The hyperfine ground state of a trapped electron with 68 nuclei

A spin 1/2, S₁, has H = Σ A S₁·I (model values, MHz) with 6 × ²³Na (I = 3/2, A = 40), 6 × ¹⁹F (I = 1/2, A = 30), 8 × ³⁹K (I = 3/2, A = 15), 8 × ³⁹K (I = 3/2, A = 12), 8 × ³⁹K (I = 3/2, A = 10), 8 × ³⁹K (I = 3/2, A = 8), 12 × ²³Na (I = 3/2, A = 4) and 12 × ²³Na (I = 3/2, A = 2). Bound the lowest energy E₀.

Bounds are rounded outwards (lower ones down, upper ones up), term by term in the sums for δ. Errors come from the printed bounds.

E₀ is at least the sum of the minima of H's parts, and for spins a ≤ b a dot product lies between −a(b+1) and ab. Nucleus by nucleus, E₀ ≥ −6×40×(1/2)×(3/2 + 1) − 6×30×(1/2)×(1/2 + 1) − 8×15×(1/2)×(3/2 + 1) − 8×12×(1/2)×(3/2 + 1) − 8×10×(1/2)×(3/2 + 1) − 8×8×(1/2)×(3/2 + 1) − 12×4×(1/2)×(3/2 + 1) − 12×2×(1/2)×(3/2 + 1) = −975.

Call the groups' total spins S₂ to S₉. A star of bonds has no sign problem, so by Perron–Frobenius the ground state has each at its largest size, K = 6×3/2 = 9 for S₂, 6×1/2 = 3 for S₃, 8×3/2 = 12 for S₄, 8×3/2 = 12 for S₅, 8×3/2 = 12 for S₆, 8×3/2 = 12 for S₇, 12×3/2 = 18 for S₈ and 12×3/2 = 18 for S₉. Lieb–Mattis gives its total spin, S = |9 + 3 + 12 + 12 + 12 + 12 + 18 + 18 − 1/2| = 191/2. The collinear state gives E₀ ≤ −(1/2)×(40×9 + 30×3 + 15×12 + 12×12 + 10×12 + 8×12 + 4×18 + 2×18) = −549, and group by group E₀ ≥ −40×(1/2)×(9 + 1) − 30×(1/2)×(3 + 1) − 15×(1/2)×(12 + 1) − 12×(1/2)×(12 + 1) − 10×(1/2)×(12 + 1) − 8×(1/2)×(12 + 1) − 4×(1/2)×(18 + 1) − 2×(1/2)×(18 + 1) = −609.5.

Slice the couplings into nested layers, each with one coupling to a sum of spins S(…):
  10 S₁·S₂ ≥ −10×(1/2)×(9 + 1) = −50
  15 S₁·S(2,3) ≥ −15×(1/2)×(12 + 1) = −97.5
  3 S₁·S(2,3,4) ≥ −3×(1/2)×(24 + 1) = −37.5
  2 S₁·S(2,3,4,5) ≥ −2×(1/2)×(36 + 1) = −37
  2 S₁·S(2…6) ≥ −2×(1/2)×(48 + 1) = −49
  4 S₁·S(2…7) ≥ −4×(1/2)×(60 + 1) = −122
  2 S₁·S(2…8) ≥ −2×(1/2)×(78 + 1) = −79
  2 S₁·S(2…9) ≥ −2×(1/2)×(96 + 1) = −97
So E₀ ≥ −569.

For spin 1/2 and A > 0 the ground state has every group up and the central spin down, mixed with single flip-flops. Its energy is −ΣAK/2 − δ, where the secular equation reads δ = Σ A²K/(2ΣAK + 2δ − A). Here 2ΣAK = 2196 and A²K = 40²×9 = 14400, 30²×3 = 2700, 15²×12 = 2700, 12²×12 = 1728, 10²×12 = 1200, 8²×12 = 768, 4²×18 = 288, 2²×18 = 72. The right side falls with δ, so upper and lower bounds alternate, starting from half the largest A:
  δ ≤ 20 gives δ ≥ 14400/2196 + 2700/2206 + 2700/2221 + 1728/2224 + 1200/2226 + 768/2228 + 288/2232 + 72/2234 ≥ 6.55 + 1.22 + 1.21 + 0.77 + 0.53 + 0.34 + 0.12 + 0.03 = 10.77
  δ ≥ 10.77 gives δ ≤ 14400/2177.54 + 2700/2187.54 + 2700/2202.54 + 1728/2205.54 + 1200/2207.54 + 768/2209.54 + 288/2213.54 + 72/2215.54 ≤ 6.62 + 1.24 + 1.23 + 0.79 + 0.55 + 0.35 + 0.14 + 0.04 = 10.96
  δ ≤ 10.96 gives δ ≥ 14400/2177.92 + 2700/2187.92 + 2700/2202.92 + 1728/2205.92 + 1200/2207.92 + 768/2209.92 + 288/2213.92 + 72/2215.92 ≥ 6.611 + 1.234 + 1.225 + 0.783 + 0.543 + 0.347 + 0.13 + 0.032 = 10.905
  δ ≥ 10.905 gives δ ≤ 14400/2177.81 + 2700/2187.81 + 2700/2202.81 + 1728/2205.81 + 1200/2207.81 + 768/2209.81 + 288/2213.81 + 72/2215.81 ≤ 6.613 + 1.235 + 1.226 + 0.784 + 0.544 + 0.348 + 0.131 + 0.033 = 10.914
So E₀ ≥ −(2196/4 + 10.914) = −559.914, and E₀ ≤ −559.905.

From above, couple spins of sizes a and b to c (a ⊗ b → c), step by step. In a coupled state Sᵢ acts as gᵢS(X) (projection theorem), with g = 1 at first. Joining X to Y adds the energy G times the product S(X)·S(Y), where G = Σ A gᵢgⱼ over the bonds between them:
  Align S(2…7) to 60: g = 1/20 for spin 3, 3/20 for spin 9 and 1/5 for spin 12.
  Align S(8,9) to 36: g = 1/2.
  S₁ with S(2…7), 1/2 ⊗ 60 → 119/2: product (3599.75 − 0.75 − 3660)/2 = −30.5, G = 40×(3/20) + 30×(1/20) + 15×(1/5) + 12×(1/5) + 10×(1/5) + 8×(1/5) = 16.5, energy −503.25; g scales by (0.75 − 30.5)/3599.75 = −1/121 and 122/121.
  S(1…7) with S(8,9), 119/2 ⊗ 36 → 191/2: product (9215.75 − 3599.75 − 1332)/2 = 2142, G = 4×(−1/121)×(1/2) + 2×(−1/121)×(1/2) = −3/121, energy −6426/121.
So E₀ ≤ −503.25 − 6426/121 < −556.35, with S = 191/2.

Diagonalizing 9 states certifies −559.9090 ≤ E₀ ≤ −559.9089 MHz. Measured from the upper end, and relative to the 10.9089 that it gains below the collinear state, the errors are 3805% for nuclei, 455% for groups, 83% for layers, 0.047% for δ's lower bound on E₀ and 33% for the coupled state. At total Sᶻ = 191/2, ⟨Sᶻ⟩ ≈ −0.490 for S₁, 8.994 for S₂, 2.999 for S₃, 11.999 for S₄, 11.999 for S₅, 12.000 for S₆, 12.000 for S₇, 18.000 for S₈ and 18.000 for S₉, which add up to it apart from rounding.